The total spin of the ground state of a Heisenberg magnet on the complete bipartite graph of 3 + 3 sites

Site i has spin sᵢ and spin vector Sᵢ (ħ = 1). How large can the total spin of a ground state be, and how much does a larger spin cost?
  (a) H = S₁·S₄ + S₁·S₅ + S₁·S₆ + S₂·S₄ + S₂·S₅ + S₂·S₆ + S₃·S₄ + S₃·S₅ + S₃·S₆, with all spins 3/2
  (b) H = 3S₁·S₄ + 3S₁·S₅ + S₁·S₆ + 2S₂·S₄ + 2S₂·S₅ + 3S₂·S₆ + 2S₃·S₄ + 2S₃·S₅ + 3S₃·S₆, with all spins 1/2

Bounds are rounded outwards (lower ones down, upper ones up). Percentages come from the rounded numbers as printed.

(a) First take the state with
  S₄ + S₅ + S₆ (spin 9/2) and S₁ + S₂ + S₃ (spin 9/2) coupled to spin 0, with scalar product −99/4
In a group of sites at its largest spin p, Sᵢ acts as sᵢ/p times the group's spin, and an inner bond gives sᵢsⱼ. This gives ⟨H⟩ = −11/4 − 11/4 − 11/4 − 11/4 − 11/4 − 11/4 − 11/4 − 11/4 − 11/4 = −99/4 = −24.75.

Two groups of sites whose spins add up to p and q have, at total spin S, a scalar product of at least [S(S+1) − p(p+1) − q(q+1)]/2. When a block's field μ equals one of its allowed values of S, S(S+1)/2 − μS is least there. A multiplet of spin 1 or more has a member with Σᵢ Sᵢᶻ ≥ 1. On it, write H as the sum of the left sides in
  (S₁ + S₂ + S₃)·(S₄ + S₅ + S₆) − (S₁ + S₂ + S₃ + S₄ + S₅ + S₆)ᶻ ≥ (2 − 2·(99/4))/2 − 1 = −99/4
  Σᵢ Sᵢᶻ ≥ 1
The shared terms add up: −1 + 1 = 0 for S₁ᶻ, S₂ᶻ, S₃ᶻ, S₄ᶻ, S₅ᶻ, S₆ᶻ. So its energy is at least −95/4 = −23.75.

Every ground state therefore has spin 0, and reaching spin 1 costs at least −95/4 + 99/4 = 1. Numerically (uncertified) the two energies are −24.750 and −23.750, so that is all of the true cost.

(b) First take 3a + 3b + 2c − d, where a = (1,4)(2,5)(3,6), b = (1,5)(2,6)(3,4), c = (1,6)(2,4)(3,5), d = (1,6)(2,5)(3,4) are products of singlets (↑↓ − ↓↑)/√2. Between two of them, Sᵢ·Sⱼ is −3/4 or 3/4 times the overlap if their bonds link i to j in an odd or even number of steps, and otherwise 0. So
  ⟨a|H|a⟩ = (3/4)(−3 − 2 − 3) = −6
  ⟨a|b⟩ = 1/4, ⟨a|H|b⟩ = (3/16)(−3 − 3 − 1 − 2 − 2 − 3 − 2 − 2 − 3) = −63/16
  ⟨a|c⟩ = 1/4, ⟨a|H|c⟩ = (3/16)(−3 − 3 − 1 − 2 − 2 − 3 − 2 − 2 − 3) = −63/16
  ⟨a|d⟩ = 1/2, ⟨a|H|d⟩ = (3/8)(−3 − 1 − 2 − 2 − 3) = −33/8
  ⟨b|H|b⟩ = (3/4)(−3 − 3 − 2) = −6
  ⟨b|c⟩ = 1/4, ⟨b|H|c⟩ = (3/16)(−3 − 3 − 1 − 2 − 2 − 3 − 2 − 2 − 3) = −63/16
  ⟨b|d⟩ = 1/2, ⟨b|H|d⟩ = (3/8)(−3 − 1 − 2 − 3 − 2) = −33/8
  ⟨c|H|c⟩ = (3/4)(−1 − 2 − 2) = −15/4
  ⟨c|d⟩ = 1/2, ⟨c|H|d⟩ = (3/8)(−1 − 2 − 2 − 2 − 2) = −27/8
  ⟨d|H|d⟩ = (3/4)(−1 − 2 − 2) = −15/4
and ⟨H⟩ = [9·(−6) + 18·(−63/16) + 12·(−63/16) − 6·(−33/8) + 9·(−6) + 12·(−63/16) − 6·(−33/8) + 4·(−15/4) − 4·(−27/8) − 15/4]/[9 + 18·(1/4) + 12·(1/4) − 6·(1/2) + 9 + 12·(1/4) − 6·(1/2) + 4 − 4·(1/2) + 1] = −611/68 ≤ −8.9852.

If the spins of two groups of sites add up to p ≥ q, the scalar product of their spin vectors is at least −q(p + 1). A multiplet of spin 1 or more has a member with Σᵢ Sᵢᶻ ≥ 1. On it, write H as the sum of the left sides in
  S₁·S₄ − (S₁ + S₄)ᶻ ≥ (2 − 2·(3/4))/2 − 1 = −3/4
  S₁·S₅ − (S₁ + S₅)ᶻ ≥ −3/4
  S₁·(S₄ + S₅) ≥ −(1/2)·2 = −1
  (S₁ + S₂ + S₃)·(S₄ + S₅ + S₆) − (S₁ + S₂ + S₃ + S₄ + S₅ + S₆)ᶻ ≥ (2 − 2·(15/4))/2 − 1 = −15/4
  (S₂ + S₃)·(S₄ + S₆) − (S₂ + S₃ + S₄ + S₆)ᶻ ≥ (2 − 2·2)/2 − 1 = −2
  (S₂ + S₃)·(S₅ + S₆) − (S₂ + S₃ + S₅ + S₆)ᶻ ≥ −2
  3Σᵢ Sᵢᶻ ≥ 3
Here 1 + 1 + 1 = 3 for S₁·S₄, S₁·S₅, S₂·S₆, S₃·S₆; −1 − 1 − 1 + 3 = 0 for S₁ᶻ, S₄ᶻ, S₅ᶻ, S₂ᶻ, S₃ᶻ, S₆ᶻ; 1 + 1 = 2 for S₂·S₄, S₂·S₅, S₃·S₄, S₃·S₅. So its energy is at least −29/4 = −7.25.

Every ground state therefore has spin 0, and reaching spin 1 costs at least −29/4 + 611/68 = 59/34 ≥ 1.7352. Numerically the two energies are −8.993 and −6.590, so that is 72% of the true cost.